The curvature of the energy in N for hard-core bosons on an open chain of five sites

The bonds ⟨ij⟩ are 1–2, 2–3, 3–4, 4–5. N bosons, at most one to a site, have H = Σ [V nᵢnⱼ − t(bᵢ†bⱼ + bⱼ†bᵢ)]. With E(N) the lowest eigenvalue, is G = E(N + 1) + E(N − 1) − 2E(N) positive?
  (a) N = 3; t = 1; V = 6
  (b) N = 3; t = 1 on 1–2, 4–5 and 2 elsewhere; V = −2

Bounds are rounded outwards (lower ones down, upper ones up). Percentages come from the rounded numbers as printed.

(a) Take N = 2. No off-diagonal element is positive, so by Perron–Frobenius some ground state is nonnegative and has every symmetry. Up to the site permutation (1 5)(2 4), the amplitudes (with their weights) are ψ₁ on 11000 (2), ψ₂ on 10100 (2), ψ₃ on 10010 (2), ψ₄ on 10001 (1), ψ₅ on 01100 (2), ψ₆ on 01010 (1). The weight w counts the configurations that share an amplitude. H is symmetric for the squared norm Σ wψ², and ⟨H⟩ = Σ wψ(Hψ)/Σ wψ². On the amplitudes, H acts as
  (Hψ)₁ = 6ψ₁ − ψ₂
  (Hψ)₂ = −ψ₁ − ψ₃ − ψ₅
  (Hψ)₃ = −ψ₂ − ψ₄ − ψ₆
  (Hψ)₄ = −2ψ₃
  (Hψ)₅ = −ψ₂ + 6ψ₅ − ψ₆
  (Hψ)₆ = −2ψ₃ − 2ψ₅
For any positive ψ, the lowest level is a weighted average of the entry-by-entry ratios Hψ/ψ, as the overlap of ψ with that nonnegative ground state shows. So the least ratio is a lower bound (Barta), while ⟨H⟩ is an upper bound. ψ = (2, 14, 26, 22, 5, 26) gives Hψ = (−2, −33, −62, −52, −10, −62), with ratios of about −1, −2.36, −2.38, −2.36, −2, −2.38. The least gives E(2) ≥ −31/13 ≥ −2.3847, and ⟨H⟩ = (−8 − 924 − 3224 − 1144 − 100 − 1612)/(8 + 392 + 1352 + 484 + 50 + 676) = −3506/1481 ≤ −2.3673.

Take N = 3. The amplitudes (with their weights) are ψ₁ on 11100 (2), ψ₂ on 11010 (2), ψ₃ on 11001 (2), ψ₄ on 10110 (2), ψ₅ on 10101 (1), ψ₆ on 01110 (1). Now
  (Hψ)₁ = 12ψ₁ − ψ₂
  (Hψ)₂ = −ψ₁ + 6ψ₂ − ψ₃ − ψ₄
  (Hψ)₃ = −ψ₂ + 6ψ₃ − ψ₅
  (Hψ)₄ = −ψ₂ + 6ψ₄ − ψ₅ − ψ₆
  (Hψ)₅ = −2ψ₃ − 2ψ₄
  (Hψ)₆ = −2ψ₄ + 12ψ₆
ψ = (1, 2, 5, 5, 30, 1) gives Hψ = (10, 1, −2, −3, −20, 2), with ratios of about 10, 0.5, −0.4, −0.6, −0.67, 2. The least gives E(3) ≥ −2/3 ≥ −0.6667, and ⟨H⟩ = (20 + 4 − 20 − 30 − 600 + 2)/(2 + 8 + 50 + 50 + 900 + 1) = −208/337 ≤ −0.6172.

Take N = 4. The amplitudes (with their weights) are ψ₁ on 11110 (2), ψ₂ on 11101 (2), ψ₃ on 11011 (1). Now
  (Hψ)₁ = 18ψ₁ − ψ₂
  (Hψ)₂ = −ψ₁ + 12ψ₂ − ψ₃
  (Hψ)₃ = −2ψ₂ + 12ψ₃
ψ = (4, 29, 39) gives Hψ = (43, 305, 410), with ratios of about 10.75, 10.52, 10.51. The least gives E(4) ≥ 410/39 ≥ 10.5128, and ⟨H⟩ = (344 + 17690 + 15990)/(32 + 1682 + 1521) ≤ 10.5175.

Hence G ≥ 10.5128 − 2.3847 − 2·(−0.6172) = 9.3625 and G ≤ 10.5175 − 2.3673 − 2·(−0.6667) = 9.4836, a range of 1.3% of the uncertified numerical value 9.428. So G > 0, and at any chemical potential μ strictly between 1.7675 and 11.13, E − μN is lower at N = 3 than at 2 or 4.

(b) Take N = 2. Up to the site permutation (1 5)(2 4), the amplitudes (with their weights) are ψ₁ on 11000 (2), ψ₂ on 10100 (2), ψ₃ on 10010 (2), ψ₄ on 10001 (1), ψ₅ on 01100 (2), ψ₆ on 01010 (1). Now
  (Hψ)₁ = −2ψ₁ − 2ψ₂
  (Hψ)₂ = −2ψ₁ − 2ψ₃ − ψ₅
  (Hψ)₃ = −2ψ₂ − ψ₄ − ψ₆
  (Hψ)₄ = −2ψ₃
  (Hψ)₅ = −ψ₂ − 2ψ₅ − 2ψ₆
  (Hψ)₆ = −2ψ₃ − 4ψ₅
ψ = (15, 20, 17, 8, 31, 33) gives Hψ = (−70, −95, −81, −34, −148, −158), with ratios of about −4.67, −4.75, −4.76, −4.25, −4.77, −4.79. The least gives E(2) ≥ −158/33 ≥ −4.7879, and ⟨H⟩ = (−2100 − 3800 − 2754 − 272 − 9176 − 5214)/(450 + 800 + 578 + 64 + 1922 + 1089) ≤ −4.7554.

Take N = 3. The amplitudes (with their weights) are ψ₁ on 11100 (2), ψ₂ on 11010 (2), ψ₃ on 11001 (2), ψ₄ on 10110 (2), ψ₅ on 10101 (1), ψ₆ on 01110 (1). Now
  (Hψ)₁ = −4ψ₁ − 2ψ₂
  (Hψ)₂ = −2ψ₁ − 2ψ₂ − ψ₃ − 2ψ₄
  (Hψ)₃ = −ψ₂ − 2ψ₃ − 2ψ₅
  (Hψ)₄ = −2ψ₂ − 2ψ₄ − ψ₅ − ψ₆
  (Hψ)₅ = −4ψ₃ − 2ψ₄
  (Hψ)₆ = −2ψ₄ − 4ψ₆
ψ = (30, 32, 18, 27, 21, 26) gives Hψ = (−184, −196, −110, −165, −126, −158), with ratios of about −6.13, −6.125, −6.11, −6.11, −6, −6.08. The least gives E(3) ≥ −92/15 ≥ −6.1334, and ⟨H⟩ = (−11040 − 12544 − 3960 − 8910 − 2646 − 4108)/(1800 + 2048 + 648 + 1458 + 441 + 676) ≤ −6.1105.

Take N = 4. The amplitudes (with their weights) are ψ₁ on 11110 (2), ψ₂ on 11101 (2), ψ₃ on 11011 (1). Now
  (Hψ)₁ = −6ψ₁ − ψ₂
  (Hψ)₂ = −ψ₁ − 4ψ₂ − 2ψ₃
  (Hψ)₃ = −4ψ₂ − 4ψ₃
ψ = (25, 31, 38) gives Hψ = (−181, −225, −276), with ratios of about −7.24, −7.26, −7.26. The least gives E(4) ≥ −138/19 ≥ −7.2632, and ⟨H⟩ = (−9050 − 13950 − 10488)/(1250 + 1922 + 1444) = −4186/577 ≤ −7.2547.

Hence G ≥ −7.2632 − 4.7879 − 2·(−6.1105) = 0.1699 and G ≤ −7.2547 − 4.7554 − 2·(−6.1334) = 0.2567, a range of 41% of the numerical value 0.210. So G > 0, and at any chemical potential μ strictly between −1.3226 and −1.1527, E − μN is lower at N = 3 than at 2 or 4.